Casimir bounds for Ni₁₂Mn₂ as a 14-site fragment of the body-centred cubic lattice

Sites 1, 2, 3, 4, 6, 7, 8, 9, 11, 12, 13, 14 are Ni²⁺ (s = 1); sites 5, 10 are Mn²⁺ (s = 5/2). H = Σ J Sᵢ·Sⱼ over 21 bonds (model values, cm⁻¹):
J = 8 on 1–2, 2–3, 2–4, 3–6, 3–7, 4–6, 4–7, 6–8, 7–8, 7–9, 8–11, 8–12, 9–11, 9–12, 11–13, 12–13, 13–14
J = 4 on 2–5, 5–7, 8–10, 10–13
Bound E₀, the lowest of its 1.9×10⁷ energies, by splitting H into solvable pieces.

Bounds, including those in the coupled state's steps, are rounded outwards (lower ones down, upper ones up). Gaps, the slack and its shares come from the printed numbers.

If H is a sum of pieces, E₀ is at least the sum of their lowest eigenvalues. S(A) sums the spins on the sites A, so S(A)² = Σ s(s+1) + 2Σ Sᵢ·Sⱼ. Two such spins of sizes a and b, coupled to c (written a ⊗ b → c), have S(A)·S(B) = [c(c+1) − a(a+1) − b(b+1)]/2. Images are under the 8 symmetries generated by (11 12), (3 4) and (1 14)(2 13)(3 11)(4 12)(5 10)(6 9)(7 8).

Minimizing each bond, E₀ ≥ −17×8×1×(1 + 1) − 4×4×1×(5/2 + 1) = −328. That would need S₇·S(3,4,5,8,9) = −4×2 − 3.5 = −11.5, below its minimum −7.5.

A star is a site with some of its neighbours. A linear program shares the couplings among stars:
  4 S₇·S(3,4,5,8,9) ≥ −4×1×(13/2 + 1) = −30; likewise S₈·S(6,7,10,11,12)
  4 S₂·S(1,3,4,5) ≥ −4×1×(11/2 + 1) = −26; likewise S₁₃·S(10,11,12,14)
  4 S₂·S(1,3,4) ≥ −4×1×(3 + 1) = −16; likewise S₁₃·S(11,12,14)
  4 S₇·S(3,4,9) ≥ −4×1×(3 + 1) = −16; likewise S₈·S(6,11,12)
  8 S₆·S(3,4) ≥ −8×1×(2 + 1) = −24; likewise S₉·S(11,12)
Pairs in several pieces get their full J: 2×4 = 8 on 1–2, 2–3, 3–7, 6–8, 7–8 (and pairs equivalent by symmetry). So E₀ ≥ −2×30 − 2×26 − 2×16 − 2×16 − 2×24 = −224. Bicliques such as S(2,7)·S(3,4,5) gain nothing.

Any state's mean energy bounds E₀ from above. A collinear state with 2, 6, 7, 10, 11, 12, 14 down satisfies every bond and gives −4×10 − 17×8 = −176. In a coupled state Sᵢ acts as gᵢS(A) (projection theorem), with g = 1 at first. Joining A to B adds the energy K times the product S(A)·S(B), where K = Σ J gᵢgⱼ over the bonds between them:
  Align S(1,3,4,5) to 11/2: g = 2/11 for s = 1 and 5/11 for s = 5/2.
  Align S(10,11,12,14) to 11/2: g = 2/11 for s = 1 and 5/11 for s = 5/2.
  S(10,11,12,14) with S₁₃, 11/2 ⊗ 1 → 9/2: product (24.75 − 35.75 − 2)/2 = −6.5, K = 4×(5/11) + 3×8×(2/11) = 68/11, energy −442/11; g scales by (35.75 − 6.5)/24.75 = 13/11 and −2/11.
  S₇ with S(10…14), 1 ⊗ 9/2 → 11/2: product (35.75 − 2 − 24.75)/2 = 4.5, K = 0, energy 0; g scales by (2 + 4.5)/35.75 = 2/11 and 9/11.
  S(7,10…14) with S₉, 11/2 ⊗ 1 → 9/2: product (24.75 − 35.75 − 2)/2 = −6.5, K = 8×(2/11) + 2×8×(234/1331) = 5680/1331, energy < −27.7385; g scales by (35.75 − 6.5)/24.75 = 13/11 and −2/11.
  S(1,3,4,5) with S₂, 11/2 ⊗ 1 → 9/2: product (24.75 − 35.75 − 2)/2 = −6.5, K = 3×8×(2/11) + 4×(5/11) = 68/11, energy −442/11; g scales by (35.75 − 6.5)/24.75 = 13/11 and −2/11.
  S₆ with S(7,9…14), 1 ⊗ 9/2 → 11/2: product (35.75 − 2 − 24.75)/2 = 4.5, K = 0, energy 0; g scales by (2 + 4.5)/35.75 = 2/11 and 9/11.
  S(1…5) with S₈, 9/2 ⊗ 1 → 11/2: product (35.75 − 24.75 − 2)/2 = 4.5, K = 0, energy 0; g scales by (24.75 + 4.5)/35.75 = 9/11 and 2/11.
  S(1…5,8) with S(6,7,9…14), 11/2 ⊗ 11/2 → 0: product (0 − 35.75 − 35.75)/2 = −35.75, K > 2.638856, energy < −94.3391.
So E₀ ≤ −2×442/11 − 27.7385 − 94.3391 < −202.44, with S = 0.

method | certified E₀ | relative gap to −208.77
21 bonds | ≥ −328.00 | 57%
+ 100 stars | ≥ −224.00 | 7.3%
+ 20 bicliques | ≥ −224.00 | 7.3%
+ mixtures of S(A)², S(B)², S(A)·S(B) on pairs, ≤ 6 connected sites, stars or bicliques (0.2 s) | ≥ −224.00 | 7.3%
SDP, ⟨O†O⟩ ≥ 0 for O linear in the spins (37 moments, <0.1 s) | ≥ −338.94 | 62%
SDP, O quadratic (1303 moments, 2 s) | ≥ −209.32 | 0.26%
collinear | ≤ −176.00 | 16%
coupled | ≤ −202.44 | 3.0%
matrix-product state (80 multiplets kept, S = 0, 1 s) | ≤ −208.77 | 0

Uncertified ⟨Sᵢ·Sⱼ⟩, averaged over images, in the matrix-product state (coupled state in brackets): −1.32 (−1.18) on 1–2, −1.17 (−1.18) on 2–3, −2.70 (−2.95) on 2–5, −1.33 (−1.14) on 3–6, −1.18 (−1.10) on 3–7, −2.74 (−2.76) on 5–7, −1.10 (−1.18) on 6–8, −1.08 (−1.14) on 7–8. The last split's slack, −208.77 + 224 = 15.23, divides among its pieces by how far their means in that state (from unrounded correlations) exceed their minima:
piece | mean | minimum | share with images
8 S₆·S(3,4) | −21.34 | −24 | 35%
4 S₇·S(3,4,9) | −13.84 | −16 | 28%
4 S₂·S(1,3,4) | −14.64 | −16 | 18%
4 S₇·S(3,4,5,8,9) | −29.15 | −30 | 11%
4 S₂·S(1,3,4,5) | −25.43 | −26 | 7%
Rounding makes the shares total 99%.